Two-sided bounds for a Dirac particle in the Gaussian well

In the continuum in two dimensions (ħ = c = 1, unit mass), the radial Dirac equations are G′ + κG/r = (1 + E − V)F and F′ − κF/r = (1 − E + V)G, with V = −1.4e^(−0.005r²). Bound the lowest level above −1 for κ = −1/2, κ = −3/2 and κ = 1/2. Errors are relative to the binding energy 1 − E.

Bounds are rounded outwards (lower ones down, upper ones up). Errors come from the printed numbers.

Eliminating F shows that Q = ∫[(G′ + κG/r)²/(1 + E − V) + (1 − E + V)G²] dr vanishes on an eigenfunction. Its denominator is positive for E > −1, as V ≤ 0. Completing the square with any guess y(r) for −F/G gives Q ≥ ∫(1 + y²)(L − E)G² dr, where L = V + (1 − y² + y′ − 2κy/r)/(1 + y²). So E ≥ inf L. Since Q falls as E rises, any G with Q < 0 at a trial energy under 1 puts a level below it (Talman's minimax). Averages are taken in G². From a simple start, and with coefficients from convex optimization, each step adds the term that does best and can be rounded and proved in interval arithmetic, with near ties going to the shorter formula. A few of the others, picked by rank, are compared with it, using unrounded and uncertified optima. The tables give L at a few radii, the lower bound's error, and the time to round and prove it. Errors are measured from the middle of a validated node count's interval.

Take κ = −1/2.
1. With y = 0.1, L = V + (0.99 + 0.1/r)/1.01 ≥ −0.343, tightest at r ≈ 1.9.
2. Adding r/√(100 + r²) removes 92% of the error. That gain would be 94% as large with e^(−0.1r) and 32% with 1/(1 + r). The constant drops out. With y = 0.58r/√(100 + r²), y′ + y/r = 0.58(200 + r²)/(100 + r²)^(3/2) and L ≥ −0.2889, tightest at r ≈ 2.8.
3. Adding r/(100 + r²) removes 92% of the error. That gain would be 78% as large with r/√(25 + r²) and 1.9% with r/√(0.01 + r²). With y = 1.23r/√(100 + r²) − 6.527r/(100 + r²), y′ + y/r = 1.23(200 + r²)/(100 + r²)^(3/2) − 1305.4/(100 + r²)² and L ≥ −0.28456, tightest at r ≈ 0 and 4.0.
4. Adding r/(25 + r²) removes 65% of the error. That gain would be 92% as large with r/√(25 + r²) and 28% with e^(−0.1r). With y = 1.339r/√(100 + r²) − 7.87r/(100 + r²) + 0.0665r/(25 + r²), y′ + y/r = 1.339(200 + r²)/(100 + r²)^(3/2) − 1574/(100 + r²)² + 3.325/(25 + r²)² and L ≥ −0.28433, tightest at r ≈ 1.7 and 4.2.
A node count gives −0.2842051 < E < −0.2842049.
step | L(0.3) | L(1.2) | L(2.5) | L(4.1) | L(6) | error | time
1 | −0.089 | −0.327 | −0.337 | −0.283 | −0.173 | 4.6% | 10 ms
2 | −0.2841 | −0.2856 | −0.2886 | −0.2845 | −0.2537 | 0.37% | 60 ms
3 | −0.28453 | −0.28442 | −0.28435 | −0.28454 | −0.28147 | 0.028% | 0.1 s
4 | −0.28428 | −0.28432 | −0.28430 | −0.28432 | −0.28310 | 0.0097% | 0.2 s
G = √r e^(−0.37r) has ⟨V⟩ ≈ −1.32953 and ⟨0.37²/(0.737 − V)⟩ ≈ 0.06641, whose sum is below −1.263, so E ≤ −0.263 (1.7%). G = √r e^(−0.0584r²) has ⟨V⟩ = −584/435 ≈ −1.34252874 and ⟨(0.1168r)²/(0.71587 − V)⟩ ≈ 0.05838971, whose sum is below −1.28413, so E ≤ −0.28413 (0.0058%). The Schrödinger equation gives about −0.2841917, rest mass included, which only the node count excludes.

Take κ = −3/2.
1. With y = 0.2, L = V + (0.96 + 0.6/r)/1.04 ≥ −0.229, tightest at r ≈ 3.5.
2. Adding r/√(100 + r²) removes 85% of the error. That gain would be 95% as large with e^(−0.1r). The constant drops out. With y = 0.6r/√(100 + r²), y′ + 3y/r = 0.6(400 + 3r²)/(100 + r²)^(3/2) and L ≥ −0.1822, tightest at r ≈ 4.2.
3. Adding r/(100 + r²) removes 89% of the error. That gain would be 71% as large with r/√(25 + r²). With y = 1.19r/√(100 + r²) − 6.27r/(100 + r²), y′ + 3y/r = 1.19(400 + 3r²)/(100 + r²)^(3/2) − 12.54(200 + r²)/(100 + r²)² and L ≥ −0.17493, tightest at r ≈ 4.5.
A node count gives −0.1740177 < E < −0.1740176.
step | L(1) | L(2.4) | L(3.8) | L(5.5) | L(8) | error | time
1 | 0.107 | −0.197 | −0.228 | −0.176 | −0.021 | 4.7% | 20 ms
2 | −0.1627 | −0.1729 | −0.1816 | −0.1750 | −0.1147 | 0.70% | 60 ms
3 | −0.17468 | −0.17447 | −0.17480 | −0.17423 | −0.1597 | 0.078% | 0.1 s
G = r^(3/2) e^(−0.5r) has ⟨V⟩ ≈ −1.27315 and ⟨0.5²/(0.846 − V)⟩ ≈ 0.11839, whose sum is below −1.154, so E ≤ −0.154 (1.7%). G = r^(3/2) e^(−1.52√(r² + 144)) has ⟨V⟩ ≈ −1.287598059 and ⟨(1.52r/√(144 + r²))²/(0.82599 − V)⟩ ≈ 0.113581261, whose sum is below −1.17401, so E ≤ −0.17401 (0.00065%).

Take κ = 1/2.
1. With y = −0.92/r + 0.2, y′ − y/r = 1.84/r² − 0.2/r and L ≥ −0.233, tightest at r ≈ 3.6.
2. Adding e^(−0.1r) removes 93% of the error. That gain would be 99% as large with r/√(100 + r²). With y = −0.8/r + 0.76 − 0.851e^(−0.1r), y′ − y/r = 1.6/r² − 0.76/r + 0.0851(10 + r)e^(−0.1r)/r and L ≥ −0.1835, tightest at r ≈ 4.6.
3. Adding r/√(25 + r²) removes 84% of the error. That gain would be 94% as large with e^(−0.2r). With y = −0.899/r + 1.2 − 1.207e^(−0.1r) − 0.2822r/√(25 + r²), y′ − y/r = 1.798/r² − 1.2/r + 0.1207(10 + r)e^(−0.1r)/r + 0.2822r²/(25 + r²)^(3/2) and L ≥ −0.18016, tightest at r ≈ 2.6 and 5.2.
A node count gives −0.1795055 < E < −0.1795054.
step | L(0.8) | L(2.2) | L(3.7) | L(5.4) | L(8) | error | time
1 | 0.035 | −0.181 | −0.232 | −0.186 | −0.027 | 4.5% | 80 ms
2 | −0.1485 | −0.1821 | −0.1824 | −0.1818 | −0.1448 | 0.34% | 0.1 s
3 | −0.17859 | −0.18002 | −0.17983 | −0.18013 | −0.1680 | 0.055% | 0.3 s
G = r^(3/2) e^(−0.5r) has ⟨V⟩ ≈ −1.27315 and ⟨(2/r − 0.5)²/(0.84 − V)⟩ ≈ 0.11303, whose sum is below −1.16, so E ≤ −0.16 (1.7%). G = r^(3/2) e^(−1.52√(r² + 144)) has ⟨V⟩ ≈ −1.287598059 and ⟨(2/r − 1.52r/√(144 + r²))²/(0.8205 − V)⟩ ≈ 0.108093218, whose sum is below −1.1795, so E ≤ −0.1795 (0.00046%).

Without the node counts, the best bounds above put E(−3/2) − E(−1/2) between 0.1092 and 0.1104, and E(1/2) − E(−3/2) between −0.0062 and −0.0045, which fixes the sign of this spin–orbit splitting.